Free energy of a mixed-spin Heisenberg cluster on an open chain of 5

Quantum spins a, c, e of size 5/2 and b, d of size 1/2 have H = ΣJ S·S′ = a·b + b·c + c·d + d·e. With ħ and Boltzmann's constant 1, bound F = −T ln Z at T = 2.

Bounds are rounded outwards (lower ones down, upper ones up), and the gaps between them come from the printed numbers.

There are 6³ × 2² = 864 states. With X = S(S + 1) = 35/4 and 3/4, the means mₙ of Hⁿ over them are m₁ = 0, m₂ = ΣJ²XX′/3 = (4×(3/4)×(35/4))/3 = 35/4 and, with no triangles, m₃ = −ΣJ³XX′/6 = −(4×(3/4)×(35/4))/6 = −35/8. Exact integer traces give the next ones as 8015/48, −46235/192, 3004225/768, −1773485/192.

Adding angular momenta, b·(a + c) ≥ −3 and d·(c + e) ≥ −3, so H ≥ −6. Parallel spins give the ceiling 5.

Z/864 is the mean over the spectrum of φ(x) = exp(−(1/2)x), whose derivatives alternate in sign. A Gauss, Radau or Lobatto rule replaces the spectrum by a few weighted nodes with the same first K moments. It fixes none, one or both of those two ends as nodes, and the others are the roots of an orthogonal polynomial. By Hermite's remainder it overestimates Z if it has a node at −6, and otherwise underestimates it.
K = 2: Radau gives (35/179) φ(−6) + (144/179) φ(35/24) ≈ 3.927 + 0.388, so F ≥ −16.448.
   Radau gives (20/27) φ(−7/4) + (7/27) φ(5) ≈ 1.777 + 0.021, so F ≤ −14.696.
K = 3: Lobatto gives (525/4334) φ(−6) + 0.7045 φ(−7/34) + (679/3894) φ(5) ≈ 2.4331 + 0.7809 + 0.0143, so F ≥ −15.868.
   Gauss, from the roots of 4x² + 2x − 35, gives 0.4579 φ((−1 − √141)/4) + 0.5421 φ((−1 + √141)/4) ≈ 2.289 + 0.139, so F ≤ −15.297.
K = 4: Radau, from the roots of 582x² − 1161x − 2975, gives 0.08489 φ(−6) + 0.5392 φ(−1.474) + 0.3759 φ(3.469) ≈ 1.705 + 1.127 + 0.066, so F ≥ −15.652.
   Radau, from the roots of 90x² + 287x − 364, gives 0.28944 φ(−4.1609) + 0.58304 φ(0.97201) + (847/6642) φ(5) ≈ 2.318 + 0.359 + 0.010, so F ≤ −15.499.
K = 5: Lobatto, from the roots of 55392x² + 20622x − 256151, gives 0.067837 φ(−6) + 0.3993739 φ(−2.344614) + 0.4362 φ(1.972) + 0.09663 φ(5) ≈ 1.3625 + 1.2898 + 0.1627 + 0.0079, so F ≥ −15.599.
   Gauss, from the roots of 5808x³ + 7836x² − 106918x − 43155, gives 0.18624 φ(−4.8372) + 0.52802 φ(−0.3955) + 0.28574 φ(3.884) ≈ 2.0915 + 0.6435 + 0.0410, so F ≤ −15.565.
K = 6: Radau, from the roots of x³ − 0.978651x² − 13.7651x + 4.46883, gives 0.05159 φ(−6) + 0.240898 φ(−3.42346) + 0.4662 φ(0.3198) + 0.2413 φ(4.082) ≈ 1.0362 + 1.3342 + 0.3973 + 0.0313, so F ≥ −15.582.
   Radau, from the roots of x³ + 3.306x² − 12.17x − 15.34, gives 0.1501 φ(−5.102) + 0.4628 φ(−1.055) + 0.3171 φ(2.851) + 0.07004 φ(5) ≈ 1.924 + 0.784 + 0.076 + 0.006, so F ≤ −15.575.

Twenty traces took 0.2 s. Gaps are relative to −T ln 864 − F, which is 2.06 at the last row's midpoint.
K | F ≥ | F ≤ | gap
6 | −15.5818 | −15.5755 | 0.31%
7 | −15.5788 | −15.5777 | 0.053%
8 | −15.57837 | −15.57820 | 0.0083%
9 | −15.578294 | −15.578272 | 0.0011%
10 | −15.5782852 | −15.5782825 | 0.00013%
11 | −15.57828402 | −15.57828372 | 1.5×10⁻⁵%
For the lower bound at K = 6, the bond-by-bond floor −7 gives −15.5847, and the floor −5.98 from a certified diagonalization gives −15.5817.

Lieb's coherent-state bounds put Z/864 between those of classical spins of lengths S and S + 1. On this tree they are products of sinh(u)/u over bonds, where u is |J|/T times the two lengths. The shorter spins have u = 5/8 (×4) and the longer ones 21/8 (×4), so −21.22 ≤ F ≤ −14.03.

The susceptibility has χT = tr M²e^(−H/T)/Z, with M = ΣSᶻ. The same rules bound that trace, on the spectrum weighted by M², and it is divided by the opposite bound on Z. The mean of M² over all states is ΣX/3 = 37/4, that of M²H is (2/9)ΣJXX′ = 35/6, and higher powers of H give 6895/72, 7175/96, 32795/16, −1369235/6912. With K = 12:
T | F ≥ | F ≤ | χT ≥ | χT ≤
8 | −54.646 | −54.645 | 8.647 | 8.648
4 | −28.144 | −28.143 | 8.319 | 8.320
2 | −15.579 | −15.578 | 8.404 | 8.405
1 | −10.062 | −10.061 | 9.827 | 9.828
1/2 | −7.729 | −7.726 | 12.17 | 12.29